Weighted Anderson clusters for the spin-½ Heisenberg ladder with alternating rungs

Each cell n ∈ ℤ has spins aₙ, bₙ, cₙ and dₙ of length ½ (ħ = 1), and

H = Σₙ [aₙ·cₙ + bₙ·dₙ + cₙ·aₙ₊₁ + dₙ·bₙ₊₁ + 0.75 aₙ·bₙ + 0.5 cₙ·dₙ].

Bound the ground-state energy per cell, e, by sharing each coupling among its copies in a finite cluster, equally and then optimally.

Gaps and percentage ranges come from the printed, rounded bounds, and the ranges are rounded outwards (lower ends down, upper ends up).

If the translates of K add up to H, then e is at least K's lowest level. All bounds are verified and rounded outwards. On the consecutive sites b₁, c₁, d₁, a₂, b₂, c₂ (written b₁…c₂), equal shares give

K = a₂·c₂ + b₁·d₁ + c₁·a₂ + d₁·b₂ + (3/4) a₂·b₂ + (1/2) c₁·d₁.

The sectors of K begin at −1.894 for total spin 0 (5 multiplets), −2.204 for 1 (9), −0.725 for 2 (5) and 1.3125 for 3 (1). So e ≥ −2.204.

On b₁…d₂, equal shares give

K = a₂·c₂ + (1/2) (b₁·d₁ + b₂·d₂) + c₁·a₂ + d₁·b₂ + (3/4) a₂·b₂ + (1/4) (c₁·d₁ + c₂·d₂).

The sectors of K begin at −2.201 for total spin ½ (14 multiplets), −1.878 for 3/2 (14), −0.693 for 5/2 (6) and 1.3125 for 7/2 (1). So e ≥ −2.201.

The lowest multiplet has ⟨b₁·d₁⟩ = −0.400 and ⟨b₂·d₂⟩ = −0.395; ⟨c₁·d₁⟩ = −0.27 and ⟨c₂·d₂⟩ = −0.43. To first order, moving part of a positive coupling to a copy with a higher mean raises the level, though the joint optimum need not follow this for every copy. Optimizing and rounding gives

K = a₂·c₂ + 0.75 b₁·d₁ + 0.25 b₂·d₂ + c₁·a₂ + d₁·b₂ + 0.75 a₂·b₂ + 0.5 c₁·d₁.

The sectors of K begin at −2.181 for total spin ½, −2.055 for 3/2, −0.713 for 5/2 and 1.3125 for 7/2. So e ≥ −2.181. This cluster's −2.179 in the table below uses the shares before rounding.

Matrix-product states of bond dimension χ give e ≤ −1.664 (χ = 2), −1.962 (χ = 4), −2.007 (χ = 8) and −2.015 (χ = 16 to 48). For 13 of the 32 clusters tried, picked by their results, the table has the lower bound with equal shares, that level's total spin, and the bound with optimized shares. A gap is the distance to −2.015 as a fraction of |e| ≈ 2.015.

cluster | spins | states | equal shares | total spin | gap | optimized | gap | time
b₁…c₂ | 6 | 64 | −2.204 | 1 | 9.4% | −2.204 | 9.4% | 0.01 s
b₁…d₂ | 7 | 128 | −2.201 | ½ | 9.2% | −2.179 | 8.1% | 0.04 s
a₁…d₂ | 8 | 256 | −2.280 | 0 | 13% | −2.161 | 7.2% | 0.06 s
c₁…c₃ | 9 | 512 | −2.172 | ½ | 7.8% | −2.113 | 4.9% | 0.1 s
a₁…b₃ | 10 | 1024 | −2.216 | 0 | 10% | −2.089 | 3.7% | 0.2 s
b₁…c₃ | 10 | 1024 | −2.129 | 1 | 5.7% | −2.077 | 3.1% | 0.2 s
c₁…d₃ | 10 | 1024 | −2.187 | 0 | 8.5% | −2.085 | 3.5% | 0.2 s
d₁…a₄ | 10 | 1024 | −2.129 | 1 | 5.7% | −2.077 | 3.1% | 0.2 s
b₁…d₃ | 11 | 2048 | −2.130 | ½ | 5.7% | −2.069 | 2.7% | 0.3 s
a₁…d₃ | 12 | 4096 | −2.180 | 0 | 8.2% | −2.063 | 2.4% | 0.7 s
c₁…c₄ | 13 | 8192 | −2.117 | ½ | 5.1% | −2.052 | 1.8% | 0.9 s
b₁…c₄ | 14 | 16384 | −2.094 | 1 | 3.9% | −2.043 | 1.4% | 2 s
d₁…a₅ | 14 | 16384 | −2.094 | 1 | 3.9% | −2.043 | 1.4% | 2 s

So −2.043 ≤ e ≤ −2.015. The lower bound comes from the row d₁…a₅, whose shares are listed below. Optimized, b₁…c₃ already beats the −2.094 of 14 spins with equal shares. On b₁…d₃ optimizing gains 0.061. With the rest kept equal, reweighting aₙ·cₙ, bₙ·dₙ, cₙ·aₙ₊₁ and dₙ·bₙ₊₁ alone recovers 41% of the unrounded gain; aₙ·bₙ alone, under 0.1%; cₙ·dₙ alone, 18% (separate gains need not add up).

On d₁…a₅, the rounded shares below, listed from left to right, prove e ≥ −2.043. At the optimum, some state of the lowest level gives all copies of a term one mean. The means are uncertified.

term | copies' means at equal shares | new shares | common mean at the optimum | trial state
aₙ·cₙ | −0.52, −0.41, −0.33 | 0.15, 0.55, 0.3 | −0.413 | −0.400
bₙ·dₙ | −0.35, −0.41, −0.52 | 0.27, 0.55, 0.18 | −0.414 | −0.400
cₙ·aₙ₊₁ | −0.35, −0.43, −0.57 | 0.41, 0.5, 0.09 | −0.413 | −0.400
dₙ·bₙ₊₁ | −0.53, −0.41, −0.36 | 0.1, 0.49, 0.41 | −0.411 | −0.400
aₙ·bₙ | −0.29, −0.32, −0.29 | 0.05, 0.42, 0.28 | −0.319 | −0.338
cₙ·dₙ | −0.27, −0.29, −0.24 | 0.18, 0.3, 0.02 | −0.302 | −0.324

The classical energy is −1.3125, so fluctuations deepen it by 53.5 to 55.7%. Linear spin-wave theory gives −1.9452, above [−2.043, −2.015].

With coupling J on cₙ·dₙ, the cluster b₁…d₂ has these rounded best shares. The upper bounds use χ ≤ 16.

J | equal-share bound | shares of bₙ·dₙ | cₙ·dₙ | e ≥ | e ≤
0.25 | −2.123 | 0.5, 0.5 | 0.25, 0 | −2.113 | −1.940
0.75 | −2.296 | 0.75, 0.25 | 0.75, 0 | −2.260 | −2.103
1 | −2.402 | 0.75, 0.25 | 1, 0 | −2.358 | −2.203
1.5 | −2.640 | 0.9, 0.1 | 1.3, 0.2 | −2.569 | −2.433